8 + 2 unequal charges on the sphere S² with the logarithmic repulsion −ln r

10 classical particles lie on the unit sphere in ℝ³: 8 of kind A with charge q = 1 and 2 of kind B with charge q = 2. A pair at chord distance r has the energy qq′ times −ln r. Enclose the lowest total energy E₀.

Bounds are rounded outwards (lower ones down, upper ones up). Unless stated otherwise, gaps come from the printed bounds, and shares of the gap are rounded so that they add up.

With t = x·y = 1 − r²/2, two unit charges have f(t) = −½ ln(2 − 2t). The zonal polynomials of S² are P₁ = t, P₂ = (3t² − 1)/2, P₃ = (5t³ − 3t)/2, P₄ = (35t⁴ − 30t² + 3)/8, … By the addition theorem, Σ_ij z_i z_j P_k(t_ij) ≥ 0 for any weights z.

First take z = q. Then any h = Σ c_k P_k ≤ f with c₁, c₂, … ≥ 0 gives E₀ ≥ [144c₀ − 16h(1)]/2, as Σq = 12 and Σq² = 16. That is the Delsarte–Yudin problem for M = 9 equal particles. If their low multipoles vanished, a particle's partners would have Σ t^j = M⟨t^j⟩ − 1, with the uniform average ⟨t^j⟩, that is −1, 2, −1, 0.8, … The best h of degree m touches f at the nodes t of their Gauss or Radau rule, with weights w, and proves 8 Σ w f. The table uses the unrounded t and w.
m | t (w) | f(t) | lower bound
1 | −1/8 (8) | −0.4055 | −25.95
2 | −1 (1.88), 1/7 (6.13) | −0.6931, −0.2695 | −23.603
3 | −0.690 (3.39), 0.290 (4.61) | −0.6089, −0.1754 | −22.975

A single h touches f at the same t for all pairs, whatever their charges. Instead give pairs of the kinds a and b their own h_ab = c_ab + Σ G_k[a, b] P_k ≤ f. If the matrices G_k are positive semidefinite, each multipole term T_k = ½ Σ_ij q_i q_j G_k[a_i, a_j] P_k(t_ij) is nonnegative, and E is a constant plus Σ_pairs qq′(f − h_ab) + Σ T_k. A certificate of degree 4, checked in interval arithmetic, is
h_AA = −0.23898 + 0.6257 P₁ + 0.2378 P₂ + 0.0877 P₃ + 0.0213 P₄
h_AB = −0.26029 + 0.5724 P₁ + 0.1769 P₂ + 0.042 P₃ + 0.0016 P₄
h_BB = −0.28109 + 0.5237 P₁ + 0.1316 P₂ + 0.0202 P₃ + 0.0002 P₄
The G_k pass an exact positivity test, with determinants 3.7×10⁻⁵, 8.7×10⁻⁷, 7.5×10⁻⁶, 1.7×10⁻⁶. The constant is qq′c_ab for each pair, less ½q² Σ_k G_k[a, a] for each particle:
E₀ ≥ 28 × (−0.23898) + 32 × (−0.26029) + 4 × (−0.28109) − 4 × 0.9725 − 4 × 0.6757 = −22.73788.

Semidefinite programs give the best certificates. The middle columns are the dual optimum's nearest shell with at least 0.05 partners, as t (partners), and are uncertified.
degree | A around A | A around B | B around B | lower bound | seconds
1 | −0.058 (7) | −0.164 (8) | −0.28 (1) | −25.89 | 0.04
2 | 0.243 (5.44) | 0.076 (5.91) | −0.117 (1) | −23.501 | 0.08
4 | 0.455 (3.57) | 0.207 (4.52) | −0.079 (1) | −22.7359 | 0.2
5 | 0.449 (3.39) | 0.224 (4.99) | −0.007 (0.34) | −22.7246 | 0.2
9 | 0.456 (3.24) | 0.219 (5.33) | −0.018 (0.14) | −22.7231 | 0.2
16 | 0.455 (3.26) | 0.22 (5.26) | −0.013 (0.17) | −22.7230 | 0.5

The best of 800 numerical descents (point group Cs) has its nearest pairs in these ranges (up to four in a row).
pairs | t (partners) | energy of all such pairs
A around A | 0.56 to 0.39 (3), 0.29 (0.25), 0.15 (0.5), −0.23 (0.25) | −8.25362
A around B | 0.3 to 0.24 (3), 0.15 (1), −0.38 (1), −0.69 to −0.72 (2) | −12.95926
B around B | −0.04 (1) | −1.47226
So −22.7230 ≤ E₀ ≤ −22.6851. Relative to the correlation energy (the 10.32 saved over random positions), the gap is 2.8% with a single h of degree 3, and with matrices 31% at degree 1, 7.9% at 2, 0.49% at 4, 0.38% at 5, 0.37% at 9 and 0.37% at 16.

From unrounded values, the last gap comes from f − h on AA pairs (32%), T₅ (21%), T₄ (15%), f − h on AB pairs (13%) and other terms, each no larger (19% in all). In the degree-16 certificate, the top eigenvectors of G₁, G₂, …, times the charges, weight a B 1.82, 1.46, 0.9, 0.03 times as much as an A, against the charge ratio 2.